19 free fermions in a polyomino of 16 squares

· · A B ·
C D E F G
H I J K L
M N · · ·
O P · · ·

A to P are unit squares. Spinless fermions fill the lowest 19 levels λₙ of the continuum −∇² in their union, which has hard walls. Bound each level and the total energy. Which level is sin πx sin πy?

Bounds are rounded outwards (lower ones down, upper ones up). Gaps and percentages come from the printed bounds.

With area 16, the Li–Yau bound on the sum is 2π×19²/16 ≥ 141.7. Cutting the region into rectangles, and freeing each side that isn't entirely wall, lowers every level. A rectangle's levels are π² times the sum of (half-waves/length)² along x and y:

piece | size | hard on | levels/π²
AB | 2×1 | left, right, top | (1/2)² + (1/2)² = 1/2; 1 + (1/2)² = 5/4; too high: (1/2)² + (3/2)² = 5/2
CDHIMNOP | 2×4 | left, bottom, top | (1/4)² + (1/4)² = 1/8; (1/4)² + (1/2)² = 5/16; (1/4)² + (3/4)² = 5/8; (3/4)² + (1/4)² = 5/8; (3/4)² + (1/2)² = 13/16; (1/4)² + 1 = 17/16; (3/4)² + (3/4)² = 9/8; (3/4)² + 1 = 25/16; (1/4)² + (5/4)² = 13/8; (5/4)² + (1/4)² = 13/8; too high: (5/4)² + (1/2)² = 29/16
EFGJKL | 3×2 | right, bottom | (1/6)² + (1/4)² = 13/144; (1/2)² + (1/4)² = 5/16; (1/6)² + (3/4)² = 85/144; (5/6)² + (1/4)² = 109/144; (1/2)² + (3/4)² = 13/16; (5/6)² + (3/4)² = 181/144; (7/6)² + (1/4)² = 205/144; (1/6)² + (5/4)² = 229/144; too high: (1/2)² + (5/4)² = 29/16

Hard partitions raise every level:

piece | size | levels/π²
AB | 2×1 | (1/2)² + 1 = 5/4; 1 + 1 = 2; too high: (3/2)² + 1 = 13/4
CDHIMNOP | 2×4 | (1/2)² + (1/4)² = 5/16; (1/2)² + (1/2)² = 1/2; (1/2)² + (3/4)² = 13/16; 1 + (1/4)² = 17/16; (1/2)² + 1 = 5/4; 1 + (1/2)² = 5/4; 1 + (3/4)² = 25/16; (1/2)² + (5/4)² = 29/16; 1 + 1 = 2; (3/2)² + (1/4)² = 37/16; too high: (1/2)² + (3/2)² = 5/2
EFGJKL | 3×2 | (1/3)² + (1/2)² = 13/36; (2/3)² + (1/2)² = 25/36; (1/3)² + 1 = 10/9; 1 + (1/2)² = 5/4; (2/3)² + 1 = 13/9; 1 + 1 = 2; (4/3)² + (1/2)² = 73/36; too high: (1/3)² + (3/2)² = 85/36

Crouzeix–Raviart levels μₙ on triangles of diameter at most h give 1/λₙ ≤ 1/μₙ + (0.1893h)² (Liu). This proves λ₂₁ ≥ 21.7, which lets the Lehmann–Goerisch method turn 20 piecewise polynomial Ritz functions into lower bounds. Level by level, there are four lower bounds and two upper ones:

n | ≥ cut | ≥ enclosing 5×5 box | ≥ Liu | ≥ Lehmann | ≤ Ritz | ≤ partitioned
1 | 0.89 | 0.78 | 2.03 | 2.05013 | 2.05015 | 3.09
2 | 1.23 | 1.97 | 2.85 | 2.87562 | 2.87564 | 3.57
3 | 3.08 | 1.97 | 4.27 | 4.29361 | 4.29362 | 4.94
4 | 3.08 | 3.15 | 5.33 | 5.36708 | 5.36710 | 6.86
5 | 4.93 | 3.94 | 6.08 | 6.13289 | 6.13290 | 8.02
6 | 5.82 | 3.94 | 7.60 | 7.66636 | 7.66638 | 10.49
7 | 6.16 | 5.13 | 8.48 | 8.56560 | 8.56562 | 10.97
8 | 6.16 | 5.13 | 9.83 | 9.95717 | 9.95722 | 12.34
9 | 7.47 | 6.71 | 10.73 | 10.84269 | 10.84274 | 12.34
10 | 8.01 | 6.71 | 11.29 | 11.40872 | 11.40878 | 12.34
11 | 8.01 | 7.10 | 11.95 | 12.07819 | 12.07824 | 12.34
12 | 10.48 | 7.89 | 12.51 | 12.66559 | 12.66566 | 14.26
13 | 11.10 | 7.89 | 13.96 | 14.17314 | 14.17324 | 15.43
14 | 12.33 | 9.86 | 14.75 | 14.96779 | 14.96789 | 17.89
15 | 12.40 | 9.86 | 16.18 | 16.41948 | 16.41989 | 19.74
16 | 14.05 | 10.26 | 16.67 | 16.95341 | 16.95372 | 19.74
17 | 15.42 | 10.26 | 17.59 | 17.87026 | 17.87110 | 19.74
18 | 15.69 | 11.44 | 18.95 | 19.27048 | 19.27302 | 20.02
19 | 16.03 | 11.44 | 19.35 | 19.73915 | 19.73922 | 22.83

Below, bracketing sums the cut and partitioned columns, and the finer Liu row and the last row sum theirs. The other rows are separate runs. Rows with a polynomial degree use Lehmann–Goerisch and Ritz, on meshes that are plain or graded towards the re-entrant corners. Liu's totals are compared with the last upper bound.

method | size | total ≥ | total ≤ | gap/upper | time
bracketing | 3 and 3 pieces | 162 | 247 | 34% | –
Liu, h = 0.50 | 364 edges | 177.1 | – | 17% | 70 ms
Liu, h = 0.13 | 6064 edges | 210.4 | – | 1.4% | 0.8 s
degree 2 | 109 functions | no bound, as Ritz value 20 is 24.12 | 227.8 | – | 9 ms
degree 3 | 259 functions | 204.3 | 214.3 | 4.7% | 40 ms
degree 3, graded | 565 functions | 207.7 | 213.9 | 2.9% | 60 ms
degree 5, graded | 2491 functions | 213.2973 | 213.3022 | 0.0023% | 0.2 s

The function sin πx sin πy vanishes on every grid line, so 2π² = 19.739… is an exact level. Only the enclosure of λ₁₉ contains it, and λ₂₀ ≥ 21.02821, so it is that level, and simple. It has 16 nodal domains, where Courant's theorem allows 19.